Raising a lower bound one Pauli string at a time: 6 electrons in 7 orbitals of carbonyl fluoride with its C–F4 bond stretched to 2.50 Å

Carbonyl fluoride (CF₂O, SMILES O=C(F)F, with its heavy atoms numbered from the left), with its C–F4 bond stretched from 1.32 to 2.50 Å. It lies in the xy plane. Bond lengths in Å: O–C 1.16. We keep 6 electrons in 7 localized RHF/6-31G orbitals, and freeze the other 26. Filled in the mean field: 1 = pz(F4), 2 = p(F4), 3 = σ(C–F4). Empty: 4 = σ*(O–C–F4), 5 = outer p(F4), 6 = outer pz(F4), 7 = outer p′(F4). Outer orbitals lie beyond the valence shells.

We keep only the states in which each of the orbital pairs (1, 6), (2, 5) and (3, 4) holds one up and one down electron. Orbital 7 stays empty. Each electron is then a qubit, which is 0 in the first orbital of its pair and 1 in the second. Qubits 1, 2 and 3 are the pairs' up electrons, and 4, 5 and 6 their down electrons. Leaving out states can only raise the energy, so a lower bound for these qubits is not one for the whole active space. In Pauli strings, with rounded coefficients in millihartree and without its constant or any very small terms, H is defined as the average of this sum and its image under the exchange of qubits 1 ↔ 4, 2 ↔ 5 and 3 ↔ 6:
297 X1 − 1630 Z1 + 297 X2 − 1612 Z2 − 369 X3 − 325 Z3 + 234 X1X2 − 45 X1Z2 − 11 Y1Y2 − 44 Z1X2 + 6 Z1Z2 − 174 X1X3 − 66 X1Z3 + 43 Z1X3 + 18 Z1Z3 + 181 X1X4 − 66 X1Z4 + 18 Z1Z4 + 284 X1X5 − 53 X1Z5 − 51 Z1X5 + 24 Z1Z5 − 187 X1X6 − 67 X1Z6 + 55 Z1X6 + 22 Z1Z6 − 175 X2X3 − 67 X2Z3 + 46 Z2X3 + 19 Z2Z3 + 180 X2X5 − 67 X2Z5 + 18 Z2Z5 − 188 X2X6 − 68 X2Z6 + 58 Z2X6 + 23 Z2Z6 + 189 X3X6 + 167 X3Z6 + 44 Z3Z6

E₀ is the lowest eigenvalue of this H. Its energy is linear in the moments, the expectation values of Pauli strings. As H is real, we can take the state to be real, so that strings with an odd number of Y's have moment zero. We also average the state over the exchange, so that a string and its image have the same moment. Minimizing ⟨H⟩ over all values of the moments that meet a chosen set of necessary conditions is a semidefinite program, and gives a lower bound (the moment or sum-of-squares hierarchy, or bootstrap).

The conditions that we impose are:
- Box bounds: every moment is within ±1.
- The square O†O has ⟨O†O⟩ ≥ 0 for every real combination O of the operators in a chosen basis, so that their moment matrix ⟨A†B⟩ is positive semidefinite. The basis can hold 1 and any string on one or two qubits, times i if it has an odd number of Y's. Products follow from X² = Y² = Z² = 1, XY = iZ, YZ = iX and ZX = iY. A moment enters the program when it first appears in H or in a condition, so a larger basis can bring new unknowns. So we test a candidate on the known part of its matrix, leaving out the operators whose products with it are new moments.

This H is small enough to diagonalize, so we do that first. To make a trial state, we take the main kets of the exact lowest state, and optimize and round their amplitudes. This trial state, which we don't normalize, gives an upper bound. Its kets give the qubits in order, with Z = 1 on 0 and Z = −1 on 1.
ψ = 100|000000⟩ − 40|001001⟩ − 15|001000⟩ − 15|000001⟩ − 5|100100⟩ − 5|010010⟩ − 4|010100⟩ − 4|100010⟩ − 3|110000⟩ + 3|001100⟩ + 3|001010⟩ − 3|000110⟩ + 3|100001⟩ + 3|010001⟩ + 2|101000⟩ + 2|011000⟩ + 2|000101⟩ + 2|101101⟩ + 2|011101⟩ + 2|000011⟩ + 2|101011⟩ + 2|011011⟩ − |100000⟩ − |010000⟩ − |000100⟩ − |000010⟩ + |101001⟩ + |011001⟩ + |111001⟩ + |001101⟩ + |001011⟩ + |001111⟩
Its energy is U ≈ −3502.148, and its correlation energy, counted from its first ket, is 127. By the gap we mean U minus the lower bound, and by a gain or loss a rise or fall of the lower bound. We also use E₀ to judge our progress and decide when to stop.

We start with these operators in the basis:
Basis: 1, X1, iY1, Z1, X2, iY2, Z2, X3, iY3, Z3, X4, iY4, Z4, X5, iY5, Z5, X6, iY6, Z6
The bound is then −3531.46.

At each step we look for single operators or small groups that would rule out the current minimizer, and shortlist them, mainly by cheap estimates that use ψ. We try each candidate by solving again, and keep the one that raises the bound most per operator. Those that we show or work through are picked afterwards: the winner, and a sample that favours large gains and violations. Choices are made before rounding, and ties or very near ties are broken arbitrarily. Gains, losses and computed bounds follow from the rounded gaps, so a very small gain or loss shows as zero. Moments, matrix entries, weights and other diagnostics are each rounded from unrounded values, so they can disagree in the last digits, or show as zero when small. Numbers are computed in floating point unless they are called proved. Proved bounds are rounded outwards, and the windows between them come from the printed numbers, as do percentages. By the minimizer we mean the optimal moments, taken near their analytic centre if they aren't unique.

The dual solution is a certificate: it writes ⟨H⟩ as the bound plus nonnegative terms, such as weighted squares. A term's slack is its value in ψ, so the slacks add up to the gap and show where the bound, or ψ, falls short. In a tight certificate, an operator's square can therefore have a large weight only if the operator nearly annihilates ψ. A certificate's split into squares isn't unique, so squares that we quote in different places can come from different splits.

Step 1. The gap is 29.31. We try 29 candidates, and show 10.
Terms with most slack, taking at most one from each block: the square of X3 + X6 + 0.55 Z3 − 1.11 + … with weight 70 has 22.
(a) The minimizer has ⟨Z3Z6⟩ = −0.26 (0.92 in ψ), ⟨X3X6⟩ = −0.79 and ⟨Y3Y6⟩ = 0.78. For O = iY6 − 0.8 iY3 + 0.8 X3Z6,
⟨O†O⟩ = 2.28 − 1.6⟨Y3Y6⟩ + 1.6⟨X3X6⟩ + 1.28⟨Z3Z6⟩ = 2.28 − 1.25 − 1.26 − 0.33 = −0.56, against 1.3 in ψ.
Adding X3Z6 would bring in 8 new moments. It gains 22.09.
(b) The minimizer has ⟨Z3⟩ = 0.61. For O = X3 + X6 − iZ3Y6 + 0.8 iY6,
⟨O†O⟩ = 3.64 + 2⟨X3X6⟩ − 2⟨Y3Y6⟩ + 2⟨Z3Z6⟩ − 3.2⟨Z3⟩ = 3.64 − 1.58 − 1.56 − 0.52 − 1.95 = −1.97, against 0.61 in ψ.
Adding iZ3Y6 would bring in 4 new moments. It gains 9.34.
Gains from other candidates: Z3Z5 → 0.59; X3X6 → 22.84; X3X6, Y3Y6 and Z4Z6 → 23.59; X3X6, Y3Y6 and Z5Z6 → 23.61; iX3Y6 → 13.50; iY3X6 → 13.50; Y3Y6 → 11.83; Z3X6 → 22.09.
We keep X3X6.

Step 2. The gap is 6.47. We try 30 candidates, and show 7.
Terms with most slack: the square of X2 + X5 + 0.99 X1 + 1 + … with weight 103 has 3.0.
(a) The minimizer has ⟨Z1Z2⟩ = 0.9986 (0.979 in ψ) and ⟨Y2Y5⟩ = 0.115. For O = Z1 − Z2 − 0.1 iX2Y5,
⟨O†O⟩ = 2.01 − 2⟨Z1Z2⟩ − 0.2⟨Y2Y5⟩ = 2.0100 − 1.9972 − 0.0230 = −0.0102, against 0.032 in ψ.
Adding iX2Y5 would bring in 4 new moments. It gains 0.73.
(b) The minimizer has ⟨Z3Z6⟩ = 0.724 (0.92 in ψ), ⟨Z3⟩ = 0.649, ⟨X3X6⟩ = −0.630 and ⟨Y3Y6⟩ = 0.726. For O = X6 − 0.9 X3Z6 − 0.9 iY3Z6 + 0.6 X3,
⟨O†O⟩ = 2.98 − 1.8⟨Y3Y6⟩ + 1.2⟨X3X6⟩ − 2.7⟨Z3⟩ + 1.08⟨Z3Z6⟩ = 2.980 − 1.307 − 0.756 − 1.752 + 0.782 = −0.053, against 0.089 in ψ.
Adding X3Z6 and iY3Z6 would bring in 12 new moments. They gain 1.56, and separately they gain 0.29 and 1.47.
Gains from other candidates: Z3Z5 → 0.31; iX3Y6 → 1.40; iY3X6 → 1.40; iZ3Y6 → 1.47; Z3Z6 → 0.60.
We keep iZ3Y6.

Step 3. The gap is 5.00. We try 29 candidates, and show 8.
(a) The minimizer has ⟨Z1Z2⟩ = 0.9986 (0.979 in ψ), ⟨X1X2⟩ = −0.05, ⟨X1X4⟩ = −0.099 and ⟨X1X5⟩ = −0.069. For O = X1 + iY1Z2 + 0.1 X4 + 0.1 X5,
⟨O†O⟩ = 2.02 − 2⟨Z1Z2⟩ + 0.2⟨X1X4⟩ + 0.2⟨X1X5⟩ + 0.02⟨X1X2⟩ = 2.0200 − 1.9972 − 0.0198 − 0.0138 − 0.0010 = −0.0118, against 0.029 in ψ.
Adding iY1Z2 would bring in 5 new moments. It gains 0.56.
(b) For O = X4 + iY4Z5 + 0.1 X1,
⟨O†O⟩ = 2.01 − 2⟨Z1Z2⟩ + 0.2⟨X1X4⟩ = 2.0100 − 1.9972 − 0.0198 = −0.0070, against 0.034 in ψ.
Adding iY4Z5 would bring in 5 new moments. It gains 0.56.
Gains from other candidates: Z1X2 → 0.52; Z2X3 → 0.18; Z2Z6 → 0.12; Z4X5 → 0.51; iZ4Y5 → 0.56; Z5X6 → 0.18.
We keep iY1Z2. The new certificate has iY1Z2 in the square of iY2 + X2 − 0.23 X1 − 0.08 iY1Z2 + …, with weight 672.

Step 4. The gap is 4.44. We try 29 candidates, and show 10.
Terms with most slack: the square of X2 + 0.87 iY2 + 0.76 X4 + 0.77 + … with weight 235 has 2.4.
The minimizer has ⟨Z1Z4⟩ = 0.956 (0.985 in ψ), ⟨Z1⟩ = 0.9872 and ⟨Y1Y4⟩ = 0.112. For O = iY4 + 0.5 X4 − 0.5 iZ1Y4 − 0.1 iY1,
⟨O†O⟩ = 1.51 − 2⟨Z1⟩ − 0.2⟨Y1Y4⟩ + 0.5⟨Z1Z4⟩ = 1.5100 − 1.9744 − 0.0224 + 0.4780 = −0.0088, against 0.0065 in ψ.
Adding iZ1Y4 would bring in 5 new moments. It gains 0.30.
Gains from other candidates: Z1X2 → 0.04; iZ1Y2 → 0.16; Z1X3 → 0.03; iX1Y4 → 0.24; X1Z4 → 0.12; iY1X4 → 0.24; iY2X5 → 0.24; Z2Z6 → 0.03; Z3Z5 → 0.03.
We keep iZ1Y4. The new certificate has iZ1Y4 in the square of X1 + 0.95 iY1 − 0.14 iZ1Y4 + 0.12 + …, with weight 650.

Step 5. The gap is 4.14. We try 29 candidates, and show 11.
The minimizer has ⟨Z1Z6⟩ = 0.615 (0.69 in ψ), ⟨Z1⟩ = 0.988, ⟨Z3⟩ = 0.683 and ⟨Y3Y6⟩ = 0.694. For O = Z4 + 0.8 Z3 + 0.5 iX3Y6 − 1.5,
⟨O†O⟩ = 4.14 + 1.6⟨Z1Z6⟩ − 3⟨Z1⟩ − 0.8⟨Y3Y6⟩ − 2.4⟨Z3⟩ = 4.140 + 0.984 − 2.964 − 0.555 − 1.639 = −0.034, against 0.050 in ψ.
Adding iX3Y6 would bring in 6 new moments. It gains 0.38.
Gains from other candidates: Z1X3 → 0.28; X1Z6 and iY1Z6 → 0.38; iZ1Y6 → 0.25; Z1Z6 → 0.27; iY2Z5 → 0.26; Z2X5 → 0.17; iZ2Y5 → 0.26; Z2Z5 → 0.12; Z3Z4 → 0.27; Z4X6 → 0.28.
We keep iX3Y6.

In tables, O combines the new operators, and perhaps some already in the basis, so that its square has a negative average at the minimizer.

Step 6. The gap is 3.76. We try 29 candidates, and show 8.
add | O | ⟨O†O⟩ | in ψ | gain
X1Z5, iY1Z5 | X1 + iY1 − X1Z5 − iY1Z5 | −0.068 | 0.026 | 0.54
Z1Z5 | Z1 + Z5 − Z1Z5 − 1 | −0.068 | 0.026 | 0.20
iY2Z4 | iY2 + 0.56 X2 − 0.45 iY2Z4 − 0.1 iY4 + 0.05 X5 | −0.0054 | 0.0059 | 0.36
iY2Z5 | iY2 + 0.5 X2 − 0.5 iY2Z5 − 0.1 iY5 | −0.0093 | 0.0065 | 0.62
Z2X5 | X5 + 0.5 iY5 − 0.5 Z2X5 − 0.1 iY2 | −0.0079 | 0.0079 | 0.51
iZ2Y5 | iY5 + 0.5 X5 − 0.5 iZ2Y5 − 0.1 iY2 | −0.0093 | 0.0065 | 0.63
Z2Z5 | Z2 + Z5 − Z2Z5 − 1 | −0.079 | 0.038 | 0.35
Z4X6 | X3 + 0.8 Z4X6 + 0.6 Z4 + 0.5 iY3 + 0.5 X3X6 | −0.0091 | 0.043 | 0.05
We keep iZ2Y5.

Step 7. The gap is 3.13. We try 30 candidates, and show 6.
add | O | ⟨O†O⟩ | in ψ | gain
X1Z5 | X1 + 0.7 iY1 − 0.4 iY5 − 0.35 X1Z5 − 0.34 X5 − 0.05 iZ1Y4 | −0.0031 | 0.0041 | 0.20
iZ1Y5 | iY5 − 0.9 iY4 + 0.83 iZ1Y4 + 0.8 X5 − 0.8 iZ1Y5 + 0.6 iZ2Y5 | −0.010 | 0.020 | 0.25
Z1Z5 | Z1 + Z5 − Z1Z5 − 1 | −0.032 | 0.026 | 0.12
iY2X4 | Z1 − Z4 + 0.96 Z5 − 0.93 Z2 − 0.1 iY2X4 | −0.012 | 0.049 | 0.16
Z2Z4 | Z2 + Z4 − Z2Z4 − 1 | −0.032 | 0.026 | 0.12
Z2X5 | iZ2Y5 + 0.92 Z2X5 − 0.85 X2 − 0.75 iY2 + 0.28 iZ1Y4 − 0.27 iY4 | −0.00060 | 0.0023 | 0.00
We keep iZ1Y5.

Step 8. The gap is 2.884. We try 30 candidates, and show 1.
add | O | ⟨O†O⟩ | in ψ | gain
X3Z6 | (no short one found with round coefficients and a sizeable violation) | – | – | 0.102
We keep X3Z6. The new certificate has X3Z6 in the square of iY6 + 0.87 X6 − 0.82 X3X6 + 0.43 X3Z6 + …, with weight 34, and its cross terms with X3Z6 supply 29 of the coefficient 189 of ⟨X3X6⟩ in ⟨H⟩.

With 8 operators added, the bound is −3504.930 and the gap is 2.782. We stop here, because little is left to gain in this way.

Putting every allowed operator into the basis would leave a gap of 2.122.

To see which of the first 7 choices still matter, we take each out of the final basis in turn:
operators | gain when added | loss if removed now
X3X6 | 22.84 | 0.41
iZ3Y6 | 1.47 | 0.26
iY1Z2 | 0.56 | 0.110
iZ1Y4 | 0.30 | 0.48
iX3Y6 | 0.38 | 0.97
iZ2Y5 | 0.63 | 0.49
iZ1Y5 | 0.25 | 0.23

A cheaper search takes the candidate with the highest score per operator at each step, without trying the others. Let −v be the lowest eigenvalue that the candidate's block would have at the minimizer, and s the average in ψ of that eigenvector's square. From the same start, each score picks up to 8 operators, and stops sooner if it finds no candidate that fits. These are its picks, and the gap after each:
By the violation v: iX3Y6 → 15.81; X3X6 → 5.07; Z2X3 → 4.78; Z2Z5 → 4.37; Z2Z4 → 4.03; Z1Z4 → 3.79; iY1X4 → 3.46; iX2Y5 → 3.20.
By the relative violation v/(v + s): Z2Z6 → 28.72; Z3Z4 → 28.48; iX3Y6 → 13.74; X3X6 → 4.85; iZ1Y4 → 4.02; iY2Z5 → 3.31; iZ1Y5 → 3.28; iY3X6 → 3.16.
By their product v²/(v + s): iX3Y6 → 15.81; X3X6 → 5.07; Z2X3 → 4.78; Z2Z5 → 4.37; Z2Z4 → 4.03; Z1Z4 → 3.79; iX1Y4 → 3.46; X1X4 → 3.40.
The search above left 2.782 after 8 operators.

The sum-of-squares certificate for the conditions that we chose, rounded to rational numbers and verified in exact arithmetic, proves E₀ ≥ −3504.930. These are some of its main squares:
weight | operator | slack
781 | X1 + 0.96 iY1 + 0.13 X2 + 0.15 + … | 1.13
729 | X2 + 0.98 iY2 + 0.11 X5 + 0.15 + … | 0.91
73 | X3 + 0.76 X6 + 0.58 iY6 − 0.9 + … | 0.42
42 | iY5 + 0.89 X5 − 0.18 iY4 − 0.13 iZ1Y5 + … | 0.04
19 | X3X6 − 0.94 iY6 + 0.75 iX3Y6 − 0.6 X6 + … | 0.27
8.8 | iY4 + 0.9 X4 + 0.1 iY3 − 0.09 iZ1Y4 + … | 0.01
To see why X1 and iY1 go together, note that X1|000000⟩ = −iY1|000000⟩. So this ket of ψ is annihilated by X1 + iY1. Its square averages to 0.024 in ψ, against 1.0 for X1 alone.
Note that X2|000000⟩ = −iY2|000000⟩. So this ket of ψ is annihilated by X2 + iY2. Its square averages to 0.024 in ψ, against 1.0 for X2 alone.
Note that iY5|000000⟩ = −X5|000000⟩. So this ket of ψ is annihilated by iY5 + X5. Its square averages to 0.024 in ψ, against 1.0 for iY5 alone.

With the trial state, we have proved −3504.930 ≤ E₀ ≤ −3502.147, a window of 2.783, or 2.2% of ψ's correlation energy. Our earlier diagonalization gave E₀ ≈ −3504.270, so the lower bound is off by 0.660 and the upper by 2.123.